Chiral Rabi model with a Stark term and a cross-Kerr term: seventh level of a sector

A doublet (σz = ±1, σ₊ = σ₋† = |↑⟩⟨↓|) couples to untruncated oscillators a and b. In units of a's quantum,
H = a†a + 1.5b†b + 1.5σz − 0.5σz a†a + 0.1a†a b†b + 0.4(aσ₊ + a†σ₋) + 0.4(b†σ₊ + bσ₋).
Enclose the seventh-lowest eigenvalue E among the states that H connects to |0,1,↓⟩ (no quanta in a, one in b).

Bounds are rounded outwards (lower ones down, upper ones up). Gaps come from the printed numbers.

aσ₊ annihilates |0,1,↓⟩, and b†σ₊ and a†σ₋ alternately generate |0,1,↓⟩, |0,2,↑⟩, |1,2,↓⟩, |1,3,↑⟩, |2,3,↓⟩, …. In this chain d(n) = ⟨n|H|n⟩ and β(n) = ⟨n−1|H|n⟩², counting sites from 0.
|j,j+1,↓⟩: d(2j) = j + 1.5(j+1) − 1.5 + 0.5j + 0.1j(j+1) = 0.1j² + 3.1j, β(2j) = 0.16j.
|j,j+2,↑⟩: d(2j+1) = j + 1.5(j+2) + 1.5 − 0.5j + 0.1j(j+2) = 0.1j² + 2.2j + 4.5, β(2j+1) = 0.16(j+2).
Thus d = 0, 4.5, 3.2, 6.8, 6.6, 9.3, 10.2, 12, … and β = 0, 0.32, 0.16, 0.48, 0.32, 0.64, 0.48, 0.8, ….

For any weight q > 0, a link can lower the energy by at most qψ(n)² + (β/q)ψ(n−1)², by a completed square. So H ≥ diag R, with R(n) = d(n) − q(n) − β(n+1)/q(n+1) and q(0) = 0. For the tail, q(2j) = 0.64j and q(2j+1) = 0.25(j+2) give
R(2j) = 0.1j² + 3.1j − 0.64j − 0.64 = 0.1j² + 2.46j − 0.64,
R(2j+1) = 0.1j² + 2.2j + 4.5 − 0.25(j+2) − 0.25 = 0.1j² + 1.95j + 3.75.
Beyond site 9, R(n) ≥ R(10) = 14.16 ≥ x = 10.278, so there the pivots of H − x, eliminated inwards by p(n) = d(n) − x − β(n+1)/p(n+1), are at least q(n). From q(10) = 3.2, rounding down:
p(9): 4.622 − 0.8/3.2 → 4.372
p(8): 3.722 − 0.96/4.372 → 3.502
p(7): 1.722 − 0.64/3.502 → 1.539
p(6): −0.078 − 0.8/1.539 → −0.598
p(5): −0.978 + 0.48/0.598 → −0.176
p(4): −3.678 + 0.64/0.176 → −0.042
p(3): −3.478 + 0.32/0.042 → 4.141
p(2): −7.078 − 0.48/4.141 → −7.194
p(1): −5.778 + 0.16/7.194 → −5.756
p(0): −10.278 + 0.32/5.756 → −10.223
With six negative pivots, Sylvester's law of inertia allows at most six levels below x, so E ≥ 10.278.

Cutting the chain after site 9 can only raise each level (Ritz). At x = 10.28, rounding up:
p(9): 4.62 → 4.62
p(8): 3.72 − 0.96/4.62 → 3.513
p(7): 1.72 − 0.64/3.513 → 1.538
p(6): −0.08 − 0.8/1.538 → −0.6
p(5): −0.98 + 0.48/0.6 → −0.18
p(4): −3.68 + 0.64/0.18 → −0.124
p(3): −3.48 + 0.32/0.124 → −0.899
p(2): −7.08 + 0.48/0.899 → −6.546
p(1): −5.78 + 0.16/6.546 → −5.755
p(0): −10.28 + 0.32/5.755 → −10.224
Seven are negative, so E < 10.28.

Likewise, with more digits and enough sites to converge, for levels 1 to 8:
level | uncoupled | lower | upper
1 | 0 | −0.0708 | −0.0707
2 | 3.2 | 2.9735 | 2.9736
3 | 4.5 | 4.6623 | 4.6624
4 | 6.6 | 6.0497 | 6.0498
5 | 6.8 | 7.2452 | 7.2453
6 | 9.3 | 9.0355 | 9.0356
7 | 10.2 | 10.2793 | 10.2794
8 | 12 | 12.0680 | 12.0681
Levels 4 and 5 stay at least 1.19 apart.

Levels 6 to 8 have the mean spacing D ≈ 1.52. Each row is a separate certificate, whose pivots keep more digits than the worked ones.
last site kept | lower (pivots) | upper (chain cut there) | gap/D | time
6 | 10.21 | 10.62 | 0.27 | 4 ms
7 | 10.268 | 10.307 | 0.026 | 3 ms
8 | 10.2752 | 10.2810 | 0.0038 | 3 ms
9 | 10.279257 | 10.279355 | 6.4e-5 | 3 ms
10 | 10.2793119 | 10.2793156 | 2.4e-6 | 4 ms
11 | 10.279314750 | 10.279314777 | 1.8e-8 | 5 ms

The uncertified eigenvector's largest weights are 47% on |3,4,↓⟩, 35% on |2,4,↑⟩ and 16% on |3,5,↑⟩, with ⟨a†a⟩ ≈ 2.64, ⟨b†b⟩ ≈ 4.15 and ⟨σz⟩ ≈ 0.016.